Zero-point isotope shift between ²³Na¹²C⁻ and ²³Na¹³C⁻

The ³Σ⁻ state of ²³Na¹²C⁻, not rotating and with electron spin ignored, is modelled in cm⁻¹ on the whole line by

H = −3.61334 d²/dx² + V, V = 7410y² − 400y³ + 400y⁴ − 200y⁵, y = 1 − e⁻ˣ < 1.

Here x = 1.3(r − 2.374) for a bond length r in Å, and the reduced mass 7.88451 u gives the kinetic coefficient K = 3.61334. V was fitted to B3LYP/def2-TZVPPD energies from 2.04 to 3.07 Å (rms error 6 cm⁻¹ about its unrounded minimum) and made to keep a single well outside that range; the rounded numbers define H.

For ²³Na¹³C⁻ (reduced mass 8.30559 u) V is the same and K = 3.43015. With E(K) the lowest eigenvalue, bound Δ = E(3.61334) − E(3.43015), and the rms spread of r in ²³Na¹²C⁻. All claims are about this model, not about experiment.

Bounds, including derived ones and any figure marked "at least", are rounded outwards (lower ones down, upper ones up). Percentages of Δ come from the printed bounds, and ⟨V⟩ is the printed upper bound less the kinetic energy.

Sturm's theorem gives V ≥ 7210y², a Morse curve, so at each K used below

E(K) ≥ √(7210K) − K/4.

This is 160.50 for ²³Na¹²C⁻ and 156.40 for ²³Na¹³C⁻. The state exp(−px − be⁻ˣ) has kinetic energy Kp/2. For ²³Na¹²C⁻, p = 44.86 and b = 45.4 give 81.04722 and ⟨V⟩ ≈ 81.77088, so E ≤ 162.81810, with energy variance 1.748. For ²³Na¹³C⁻, p = 46.06 and b = 46.6 give 78.99635 and ⟨V⟩ ≈ 79.66112, so E ≤ 158.65747, with energy variance 1.603. From V ≥ 7200y², the next levels are at least 475.7 and 463.7. Temple's inequality subtracts 1.748/312.88 and 1.603/305.04, leaving the lower bounds 162.81250 and 158.65220.

Subtracting gives 1.8 ≤ Δ ≤ 6.5 with the Morse bound. But H is linear in K, so E(K) is concave, and the slope Δ/0.18319 lies between those of chords reaching a distance h further out on either side, to fictitious masses. Errors in E are then multiplied by 0.18319/h, while curvature costs more as h grows. With h = 2, the Morse formula gives E(5.61334) ≥ 199.77 and E(1.43015) ≥ 101.18, so

(199.77 − 162.8181)/2 ≤ Δ/0.18319 ≤ (158.65747 − 101.18)/2, or 3.3 ≤ Δ ≤ 5.3.

The table repeats this with three grades of bound on E, each also calculated at the fictitious masses. The last multiplies the trial state by a sextic in y (4 ms per mass), which gives [162.8164274, 162.8164276] and [158.6558729, 158.6558731] for the two real ones.

Δ from | Morse | Temple | Temple, 7 functions
subtraction | [1.8, 6.5] | [4.155, 4.166] | [4.1605543, 4.1605547]
h = 2 | [3.3, 5.3] | [3.6, 5.2] | [3.6, 5.2]
h = 0.5 | [3.0, 5.2] | [3.96, 4.39] | [3.97, 4.39]
h = 0.1 | [−0.3, 8.4] | [4.06, 4.26] | [4.07, 4.25]
h = 0.03 | [−11, 18] | [4.06, 4.26] | [4.09, 4.23]
h = 0.007 | [−57, 64] | [3.94, 4.37] | [4.10, 4.22]

With the Morse bound, chords at h = 2 narrow the width from 113% of Δ to 48%. With Temple's, subtraction (0.26% of Δ) beats the best chords (4.8%, at h = 0.1). With 7 functions, subtraction (9.6×10⁻⁶% of Δ) beats the best chords (2.9%, at h = 0.007). The table's best ends give 4.1605543 ≤ Δ ≤ 4.1605547 cm⁻¹. The harmonic rule √7410·(√3.61334 − √3.43015) = 4.20183 is too high by at least 0.041; less the Morse term 0.18319/4 it is 4.15603, too low by at least 0.0045.

The slope dE/dK is ⟨−d²/dx²⟩. Chords to K = 3.61334 ± 0.004, with 11 functions, put it between 22.4109 and 22.4235, so Heisenberg's inequality gives Var x ≥ 1/(4·22.4235). In the other direction, the sum rule Σₙ(Eₙ − E₀)|x₀ₙ|² = 3.61334 gives Var x ≤ 3.61334/(E₁ − E₀). From V ≥ 7200y², E₂ ≥ 783, and Lehmann's method with 10 functions proves E₁ − E₀ ≥ 319.977. Dividing by the scale 1.3 Å⁻¹, the rms spread of r in ²³Na¹²C⁻ lies in [8.122, 8.175] pm. A grid solution has 8.149 pm, with 1.3% of the sum rule beyond n = 1 (both uncertified). The harmonic value 8.0828 pm is too low by at least 0.039 pm.

Gaps and ratios use the printed bounds unless stated. Intermediate decimals and uncertified values are each rounded from full precision.